Barta bounds for the even (0,0) level of charges 2 and 1 in a plane at R = 1

An electron in ℝ² has H = −½Δ − 2/r_A − 1/r_B in atomic units, with A and B fixed 1 apart. With ξ = r_A+r_B and η = r_B−r_A, the even (0,0) state is f(ξ)g(η), where f has no node and g has no node. We enclose its energy E without any integral.

Bounds are rounded outwards (lower ones down, upper ones up). Gaps come from the printed bounds.

The atomic ψ = exp(−4r_A) has Hψ/ψ = −8 − 1/r_B, which has no floor. With both cusps, exp(−4r_A − 2r_B) has Hψ/ψ = −10 − 8cos θ, where AB subtends θ at the electron, so −18 ≤ E ≤ −2.

For E = −2p², 2r_Ar_B(H−E) acts on fg as the sum of
X = −(ξ²−1)∂² − ξ∂ + p²(ξ²−1) − 3ξ and Y = −(1−η²)∂² + η∂ + p²(1−η²) − η.
X's lowest eigenvalue α and Y's lowest β grow with p and cancel at this level, so α + β ≥ 0 at some p proves E ≥ −2p². By Barta's inequality they lie within the ranges of Xf/f and Yg/g for positive trial functions.

From below, take p = 2.145, t = (ξ−1)/(ξ+1) in [0,1), and f = (ξ+1)^(0.2) e^(−2.145ξ)h(t). Then Xf/f has the term (4.29×0.7 − 3)ξ ≥ 0.003, and the rest is −0.958 + 0.06t − [t(1−t)²h″ + (0.5 − 10.18t + 1.1t²)h′]/h. Put h = exp(∫v dt) with v = −0.006. That makes the rest
−0.955 − 0.0011t + 0.0067t² − (4×10⁻⁵)t³,
whose turning and end values are −0.9550 at t = 0, −0.9550 at 0.08 and −0.9495 at 1. Adding the ξ term's 0.003, α ≥ −0.953.
Put g = exp(∫v dη) with v = 1.448 + 0.962η − 0.448η². Then Yg/g = 4.6010 − η − 4.6010η² − (1−η²)(3.0587 + 1.8900η − 0.3720η² − 0.8620η³ + 0.2007η⁴) + η(1.448 + 0.962η − 0.448η²)
= 1.5423 − 1.4420η − 0.2084η² + 2.3039η³ − 0.5727η⁴ − 0.8620η⁵ + 0.2007η⁶,
whose turning and end values are 0.9620 at η = −1, 1.9351 at −0.42, 0.9619 at 0.68, 0.9773 at 0.90 and 0.9620 at 1. So β ≥ 0.961, α + β ≥ 0.008, and E ≥ −2(2.145)² ≥ −9.21. Here and below, coefficients are shown rounded, but each step and value uses the exact ones.

From above, take p = 2.123, and f = (ξ+1)^(0.206) e^(−2.123ξ)h(t). Then Xf/f has the term (4.246×0.706 − 3)ξ ≤ −0.002324, and the rest is −0.9777 + 0.0606t − [t(1−t)²h″ + (0.5 − 10.08t + 1.088t²)h′]/h. Put h = exp(∫v dt) with v = −0.007. That makes the rest
−0.9742 − 0.0100t + 0.0077t² − (5×10⁻⁵)t³,
whose turning and end values are −0.9742 at t = 0, −0.9775 at 0.66 and −0.9766 at 1. Adding the ξ term's −0.002324, α ≤ −0.976.
Put g = exp(∫v dη) with v = 1.831 + 0.206η − 0.064η². Then Yg/g = 4.5071 − η − 4.5071η² − (1−η²)(3.5586 + 0.6264η − 0.1919η² − 0.0264η³ + 0.0041η⁴) + η(1.831 + 0.206η − 0.064η²)
= 0.9486 + 0.2046η − 0.5506η² + 0.5887η³ − 0.1960η⁴ − 0.0264η⁵ + 0.0041η⁶,
whose turning and end values are −0.5610 at η = −1, 0.9749 at 0.35, 0.9729 at 0.66, 0.9739 at 0.90 and 0.9730 at 1. So β ≤ 0.975, α + β ≤ −0.001, and E ≤ −2(2.123)² ≤ −9.014.

At p = 2.145, α's floor −0.953 becomes −0.955 without the coefficient −0.006. At p = 2.145, β's floor 0.961 becomes −0.49 without the coefficient 1.448, 0.00 without the coefficient 0.962 and 0.31 without the coefficient −0.448. Without (ξ+1)^(0.2), Xf/f would fall like −0.855ξ and give no bound.

Tuning p and the polynomials in the two exponents, of the listed degrees in t and η, gives these bounds on E. It starts from a fit to the finite-difference results below. The slack is how far the floors lie under α and β at the true p.
degrees | lower | upper | gap/(−E) | slack under α, β | time
0, 0 | −32.4 | −3.6 | 318% | 0.003, 2 | 5 ms
0, 1 | −18.1 | −8.7 | 104% | 0.003, 1 | 40 ms
1, 2 | −9.80 | −9.00 | 8.8% | 3×10⁻⁵, 0.2 | 90 ms
1, 3 | −9.17 | −9.02 | 1.7% | 3×10⁻⁵, 0.03 | 90 ms
2, 4 | −9.066 | −9.034 | 0.35% | <10⁻⁶, 0.005 | 0.1 s
3, 6 | −9.0510 | −9.0432 | 0.086% | <10⁻⁶, 0.001 | 0.1 s
4, 8 | −9.04592 | −9.04506 | 0.0095% | <10⁻⁶, 0.0001 | 0.2 s

Finite differences, uncertified, give E ≈ −9.04550 and α = −β ≈ −0.9729. At degree 3, the best Yg/g touches its floor at −1.00 (weight 0.02), 0.68 (weight 0.41) and 1.00 (weight 0.57), the weights being the Lagrange multipliers of the search for the highest floor. As a distribution these have ⟨η⟩ = 0.83 and ⟨η²⟩ = 0.78, against the true 0.85 and 0.78.